Sharing the field among bonds: the XYZ model in a field on a graph of five sites and seven bonds

Each site has a spin ½ with Pauli matrices X, Y, Z, and a string is a product of these. Enclose the lowest eigenvalue E₀ of
  (a) H = −3X₁X₂ + Z₁Z₂ − 3X₁X₃ + Z₁Z₃ − 7X₁X₄ − Y₁Y₄ + Z₁Z₄ − 3X₂X₃ + Z₂Z₃ − 7X₂X₄ − Y₂Y₄ + Z₂Z₄ − 7X₃X₄ − Y₃Y₄ + Z₃Z₄ − 2X₄X₅ + Y₄Y₅ + 2Z₄Z₅ − 8Z₁ − 8Z₂ − 8Z₃ − 14Z₄ − 2Z₅
  (b) H = −4X₁X₂ − 2Y₁Y₂ + Z₁Z₂ − 3X₁X₃ − Y₁Y₃ − Z₁Z₃ − 3X₁X₄ − Y₁Y₄ + Z₁Z₄ − 4X₂X₃ − Y₂Y₃ + Z₂Z₃ − 5X₂X₄ − Y₂Y₄ − Z₂Z₄ − 5X₃X₄ − Y₃Y₄ + Z₃Z₄ − 3X₄X₅ − Y₄Y₅ − 8Z₁ − 3Z₂ − 3Z₃ − 8Z₄ − 8Z₅
  (c) H = −4X₁X₂ − Y₁Y₂ − 4X₁X₃ − Y₁Y₃ − 2X₁X₄ + Y₁Y₄ − 4X₂X₃ − Y₂Y₃ − 2X₂X₄ + Y₂Y₄ − 2X₃X₄ + Y₃Y₄ − 5X₄X₅ − 4Z₁ − 4Z₂ − 4Z₃ − Z₄ − Z₅

Bounds are rounded outwards (lower ones down, upper ones up). Percentages come from the rounded numbers as printed.

(a) Giving each term its own lowest eigenvalue, E₀ ≥ −84. On one bond, ZZ = q = ±1 is conserved, so YY = −qXX and the second Z is q times the first. That leaves two anticommuting strings, so xXX + yYY + zZZ with fields −b and −b′ has the lowest level qz − √((x − qy)² + (b + qb′)²), listed below for q = 1 and then −1. Each site's field may be divided among its bonds so as to raise the total. Split H into the left sides of
  −3X₁X₂ + Z₁Z₂ − 2Z₁ − 2Z₂ ≥ min(1 − √(3² + 4²), −1 − √(3² + 0²)) = −4
  −3X₁X₃ + Z₁Z₃ − 2Z₁ − 2Z₃ ≥ −4
  −7X₁X₄ − Y₁Y₄ + Z₁Z₄ − 4Z₁ − 4Z₄ ≥ min(1 − √(6² + 8²), −1 − √(8² + 0²)) = −9
  −3X₂X₃ + Z₂Z₃ − 2Z₂ − 2Z₃ ≥ −4
  −7X₂X₄ − Y₂Y₄ + Z₂Z₄ − 4Z₂ − 4Z₄ ≥ −9
  −7X₃X₄ − Y₃Y₄ + Z₃Z₄ − 4Z₃ − 4Z₄ ≥ −9
  −2X₄X₅ + Y₄Y₅ + 2Z₄Z₅ − 2Z₄ − 2Z₅ ≥ min(2 − √(3² + 4²), −2 − √(1² + 0²)) = −3
So E₀ ≥ −42.

Both values of q tie on every bond, as these fields are tuned to make a product state exact. With ⟨Z⟩ = 1/2 and ⟨X⟩ = √3/2 on every site, ⟨H⟩ = −32·(3/4) + 8·(1/4) − 40·(1/2) = −42. The bounds meet, so E₀ = −42.

(b) Term by term, E₀ ≥ −71. Split H into the left sides of
  −4X₁X₂ − 2Y₁Y₂ + Z₁Z₂ − 5Z₁ − 3Z₂ ≥ min(1 − √(2² + 8²), −1 − √(6² + 2²)) = −1 − 2√10
  −3X₁X₃ − Y₁Y₃ − Z₁Z₃ − (1/2)Z₁ ≥ min(−1 − √(2² + (1/2)²), 1 − √(4² + (1/2)²)) = −1 − √17/2
  −3X₁X₄ − Y₁Y₄ + Z₁Z₄ − (5/2)Z₁ − 3Z₄ ≥ min(1 − √(2² + (11/2)²), −1 − √(4² + (1/2)²)) = −1 − √65/2
  −4X₂X₃ − Y₂Y₃ + Z₂Z₃ − (1/2)Z₂ ≥ min(1 − √(3² + (1/2)²), −1 − √(5² + (1/2)²)) = −1 − √101/2
  −5X₂X₄ − Y₂Y₄ − Z₂Z₄ + (1/2)Z₂ − (1/2)Z₄ ≥ min(−1 − √(4² + 0²), 1 − √(6² + 1²)) = 1 − √37
  −5X₃X₄ − Y₃Y₄ + Z₃Z₄ − 3Z₃ − 4Z₄ ≥ min(1 − √(4² + 7²), −1 − √(6² + 1²)) = −1 − √37
  −3X₄X₅ − Y₄Y₅ − (1/2)Z₄ − 8Z₅ ≥ min(−√(2² + (17/2)²), −√(4² + (15/2)²)) = −√305/2
So E₀ ≥ −42.3399.

For an upper bound, take these blocks side by side (unnormalized, with Z = 1 on ↑):
  6|↑↑⟩ − 5|↑↓⟩ − 3|↓↑⟩ + 2|↓↓⟩ on sites 1 and 2, with ⟨X₁⟩ = −28/37, ⟨Y₁⟩ = ⟨Y₂⟩ = 0, ⟨Z₁⟩ = 24/37, ⟨X₂⟩ = −36/37, ⟨Z₂⟩ = 8/37, ⟨X₁X₂⟩ = 27/37, ⟨Y₁Y₂⟩ = ⟨Z₁Z₂⟩ = 3/37
  5|↑↑⟩ − 3|↑↓⟩ − 4|↓↑⟩ + 2|↓↓⟩ on sites 3 and 4, with ⟨X₃⟩ = −26/27, ⟨Y₃⟩ = ⟨Y₄⟩ = 0, ⟨Z₃⟩ = 7/27, ⟨X₄⟩ = −23/27, ⟨Z₄⟩ = 14/27, ⟨X₃X₄⟩ = 22/27, ⟨Y₃Y₄⟩ = ⟨Z₃Z₄⟩ = 2/27
  6|↑⟩ − |↓⟩ on site 5, with ⟨X₅⟩ = −12/37, ⟨Y₅⟩ = 0, ⟨Z₅⟩ = 35/37
A term's mean is the product of its parts' means in the blocks. This gives ⟨H⟩ = −4·(27/37) − 2·(3/37) + 3/37 − 3·(−28/37)·(−26/27) − (24/37)·(7/27) − 3·(−28/37)·(−23/27) + (24/37)·(14/27) − 4·(−36/37)·(−26/27) + (8/37)·(7/27) − 5·(−36/37)·(−23/27) − (8/37)·(14/27) − 5·(22/27) − 2/27 + 2/27 − 3·(−23/27)·(−12/37) − 8·(24/37) − 3·(8/37) − 3·(7/27) − 8·(14/27) − 8·(35/37) ≤ −38.1341.

Hence −42.3399 ≤ E₀ ≤ −38.1341, a gap of 11% of the trial energy's depth below the spectrum's mean (at 0). Numerically (uncertified) E₀ ≈ −38.9596, so the lower bound has 80% of the slack.

(c) Term by term, E₀ ≥ −43. Split H into the left sides of
  −4X₁X₂ − Y₁Y₂ − 2Z₁ − 2Z₂ ≥ min(−√(3² + 4²), −√(5² + 0²)) = −5
  −4X₁X₃ − Y₁Y₃ − 2Z₁ − 2Z₃ ≥ −5
  −2X₁X₄ + Y₁Y₄ ≥ min(−√(3² + 0²), −√(1² + 0²)) = −3
  −4X₂X₃ − Y₂Y₃ − 2Z₂ − 2Z₃ ≥ −5
  −2X₂X₄ + Y₂Y₄ − (1/2)Z₄ ≥ min(−√(3² + (1/2)²), −√(1² + (1/2)²)) = −√37/2
  −2X₃X₄ + Y₃Y₄ − (1/2)Z₄ ≥ −√37/2
  −5X₄X₅ − Z₅ ≥ min(−√(5² + 1²), −√(5² + 1²)) = −√26
So E₀ ≥ −18 − √26 − √37 ≥ −29.1818.

For an upper bound, take these blocks side by side:
  3|↑⟩ + 2|↓⟩ on site 1, with ⟨X₁⟩ = 12/13, ⟨Y₁⟩ = 0, ⟨Z₁⟩ = 5/13
  3|↑⟩ + 2|↓⟩ on site 2, with ⟨X₂⟩ = 12/13, ⟨Y₂⟩ = 0, ⟨Z₂⟩ = 5/13
  3|↑⟩ + 2|↓⟩ on site 3, with ⟨X₃⟩ = 12/13, ⟨Y₃⟩ = 0, ⟨Z₃⟩ = 5/13
  |↑⟩ + |↓⟩ on site 4, with ⟨X₄⟩ = 1, ⟨Y₄⟩ = ⟨Z₄⟩ = 0
  5|↑⟩ + 4|↓⟩ on site 5, with ⟨X₅⟩ = 40/41, ⟨Z₅⟩ = 9/41
This gives ⟨H⟩ = −4·(12/13)·(12/13) − 4·(12/13)·(12/13) − 2·(12/13) − 4·(12/13)·(12/13) − 2·(12/13) − 2·(12/13) − 5·(40/41) − 4·(5/13) − 4·(5/13) − 4·(5/13) − 9/41 ≤ −25.4762.

Hence −29.1818 ≤ E₀ ≤ −25.4762, a gap of 15% of the trial energy's depth below the spectrum's mean (at 0). Numerically E₀ ≈ −25.7516, so the lower bound has 93% of the slack.